Delsarte–Yudin and Cohn–Woo three-point bounds for 62 particles on the sphere S⁷ with the Riesz repulsion 1/r^(3/2)

N = 62 classical particles lie on the unit sphere in ℝ⁸, and r is the chord between two. The energy E sums 1/r^(3/2) over all 1891 pairs, and E₀ is its minimum.

Bounds are rounded outwards (lower ones down, upper ones up). The percentages that pairs and triples leave or close come from the printed bounds, and shares of the slack are rounded so that they add up.

With t = x·y = 1 − r²/2, a pair has f(t) = 1/(2 − 2t)^(3/4). The zonal polynomials of S⁷ are P₁ = t, P₂ = (8t² − 1)/7, P₃ = (10t³ − 3t)/7, P₄ = (40t⁴ − 20t² + 1)/21, P₅ = (56t⁵ − 40t³ + 5t)/21, … By the addition theorem, each structure factor S_k = 1 + (1/31) Σ_pairs P_k(t) is a sum of squares. For h = Σ c_k P_k,
E = 1922 c₀ − 31 h(1) + Σ_pairs (f − h) + 31 Σ_(k≥1) c_k S_k,
so E₀ ≥ 1922 c₀ − 31 h(1) if h ≤ f and c₁, c₂, … ≥ 0.

Where should h touch f? The uniform moments are ⟨t^j⟩ = 0, 1/8, 0, 3/80, 0, … If S₁ to S_m vanished, a particle's 61 partners would have Σ t^j = 62⟨t^j⟩ − 1 = −1, 27/4, −1, 53/40, −1, … up to j = m. Rule m, the Gauss or Radau quadrature for these sums, puts w partners at each root t of a polynomial. As f's derivatives are nonnegative, its Hermite interpolant there is an h ≤ f. Each has c_k ≥ 0, and proves E₀ ≥ 31 Σ w f. The last column is the rule's own 1 + Σ w P_(m+1)(t), which no real configuration can make negative. All entries are calculated from the unrounded t and w.
m | polynomial | t (w) | f(t) | lower bound | S_(m+1)
1 | 61t + 1 | −0.016 (61) | 0.5874 | 1110.7 | −7.7
2 | (t + 1)(240t − 23) | −1 (6.25), 0.096 (54.75) | 0.3536, 0.6413 | 1156.9 | −7.4
3 | 212t² + 28t − 23 | −0.402 (25.99), 0.270 (35.01) | 0.4615, 0.7528 | 1188.84 | −0.88
4 | (t + 1)(230t² + 10t − 23) | −1 (0.71), −0.339 (28.54), 0.295 (31.75) | 0.3536, 0.4778, 0.7730 | 1191.36 | 0.63
At m = 5, 90t³ + 140t² + t − 14 has a root outside (−1, 1). Rule 4 has S₆ = 3.1, S₇ = 0.048, S₈ = 0.95, S₉ = 0.41, S₁₀ = 2.0, and nothing negative up to k = 18, so by duality those degrees add nothing.

For an explicit h of degree 4, round the nodes to −1, −0.3, −0.3, 0.3, 0.3 (doubled where h is tangent). Calculated unrounded and shown to 6 decimals, f's divided differences are
order 0: 0.353553, 0.488394, 0.488394, 0.77697, 0.77697
order 1: 0.192629, 0.281766, 0.48096, 0.832467
order 2: 0.127338, 0.33199, 0.585846
order 3: 0.157425, 0.423092
order 4: 0.20436
h = 0.353553 + 0.192629(t + 1) + 0.127338(t + 1)(t + 0.3) + 0.157425(t + 1)(t + 0.3)² + 0.20436(t + 1)(t + 0.3)²(t − 0.3)
= 0.593034 + 0.442881t + 0.422133t² + 0.423092t³ + 0.20436t⁴
= 0.653464 + 0.569809 P₁ + 0.458774 P₂ + 0.296165 P₃ + 0.107289 P₄.
Here f − h = (t + 1)(t + 0.3)²(t − 0.3)² f⁽⁵⁾(ξ)/120 ≥ 0, h(1) = 2.085501 and E₀ ≥ 1191.3.

Could real particles follow rule 4? Call its shells A, B, C. The polynomials ℓ_a = Σ ℓ_ak P_k that are 1 on shell a and 0 on the others are 0.0292 + 0.0508 P₁ + 1.0216 P₂, 0.4061 − 1.6811 P₁ − 2.0872 P₂, 0.5647 + 1.6304 P₁ + 1.0656 P₂. Sums of their products would be uniform averages, so a pair in shell c, at t, would carry 62 Σ ℓ_ak ℓ_bk P_k(t)/n_k − ℓ_a(1)δ_bc − ℓ_b(1)δ_ac triangles with the other sides a and b, where n_k = 1, 8, 35 counts harmonics. The table uses the unrounded t and ℓ, and takes each triangle on one of its sides.
ab on c | Gram determinant | count
AA on A | −4 | −0.322
AB on A | −1.792 | 0.981
AC on A | −0.497 | −0.952
BB on A | −0.459 | −3.962
BC on A | −0.002 | 31.52
CC on A | −0.349 | 1.185
BB on B | 0.578 | 9.439
BC on B | 0.751 | 18.199
CC on B | 0.652 | 12.772
CC on C | 0.79 | 19.247
The count is negative for AA on A, AC on A and BB on A. The count is positive, although a negative determinant forbids the triangle, for AB on A, BC on A and CC on A.

For three distinct particles x, y, z let u = x·y, v = x·z, p = y·z − uv and q = (1 − u²)(1 − v²). The zonal polynomials of the azimuths about x become Q₀ = 1, Q₁ = p, Q₂ = (7p² − q)/6, Q₃ = (3p³ − pq)/2, Q₄ = (33p⁴ − 18p²q + q²)/16, Q₅ = (143p⁵ − 110p³q + 15pq²)/48, … Averaged over triples, M_k[i, j] = 60⟨u^i v^j Q_k⟩ + ⟨u^(i+j) (1 − u²)^k⟩ is positive semidefinite, by the same addition theorem, and the Gram determinant requires q ≥ p². A semidefinite program adds this up to total degree D, and interval arithmetic verifies its bound.
D | moments | nearest shells t (w) with w > 0.06, uncertified | lower bound | seconds
8 | 40 | −1 (0.7), −0.82 (0.1), −0.34 (28.5), 0.3 (31.7) | 1191.49 | 0.3
10 | 66 | −1 (0.5), −0.86 (0.5), −0.34 (25.7), −0.2 (3.1), 0.3 (31.2) | 1191.65 | 0.99
12 | 101 | …, −0.84 (0.1), −0.57 (2.4), −0.31 (26.6), 0.11 (1.1), 0.3 (30.2) | 1191.759 | 3.5
14 | 146 | …, −0.59 (1.8), −0.32 (25.6), −0.16 (1.6), 0.13 (2.1), 0.31 (29.2) | 1191.826 | 4.5
16 | 203 | …, −0.43 (2.2), −0.31 (25.1), 0.12 (0.8), 0.24 (5), 0.31 (25.6) | 1191.836 | 44

The best of 1000 numerical descents has, numerically, 15 kinds of site, with t from −0.996 to 0.467. Its verified energy gives 1191.836 ≤ E₀ ≤ 1192.714. Random positions average 1260.20, so the correlation energy (the amount that the upper bound saves) is 67.49. Pairs alone leave 2.0% of the correlation energy. Triples close 9.6% of that at D = 8, 21.4% at D = 10, 29.5% at D = 12, 34.4% at D = 14 and 35.2% at D = 16, leaving 1.3%.

At D = 10 the gain over pairs (uncertified) falls to 84% without M₀, 18% without M₁, 42% without M₂ and 32% without M₃. It stays above 95% without any one of q ≥ p², M₄ and M₅. At D = 16, S₁ to S₆ are 0, 0.00042, 0, 0.053, 0.72, 2.8 in the relaxed optimum (where 0 means under 10⁻⁴) and 3.2×10⁻⁶, 0.0024, 0.0065, 0.18, 0.68, 2.7 in the trial. On the trial, the certificate's slack comes from penalized triangles (33%), M₃ (33%), M₂ (18%), M₁ (9%), M₄ (6%) and smaller terms (1%). No pair's slack can exceed the gap, so interval bounds on it show that a ground state has every r ≥ 0.3.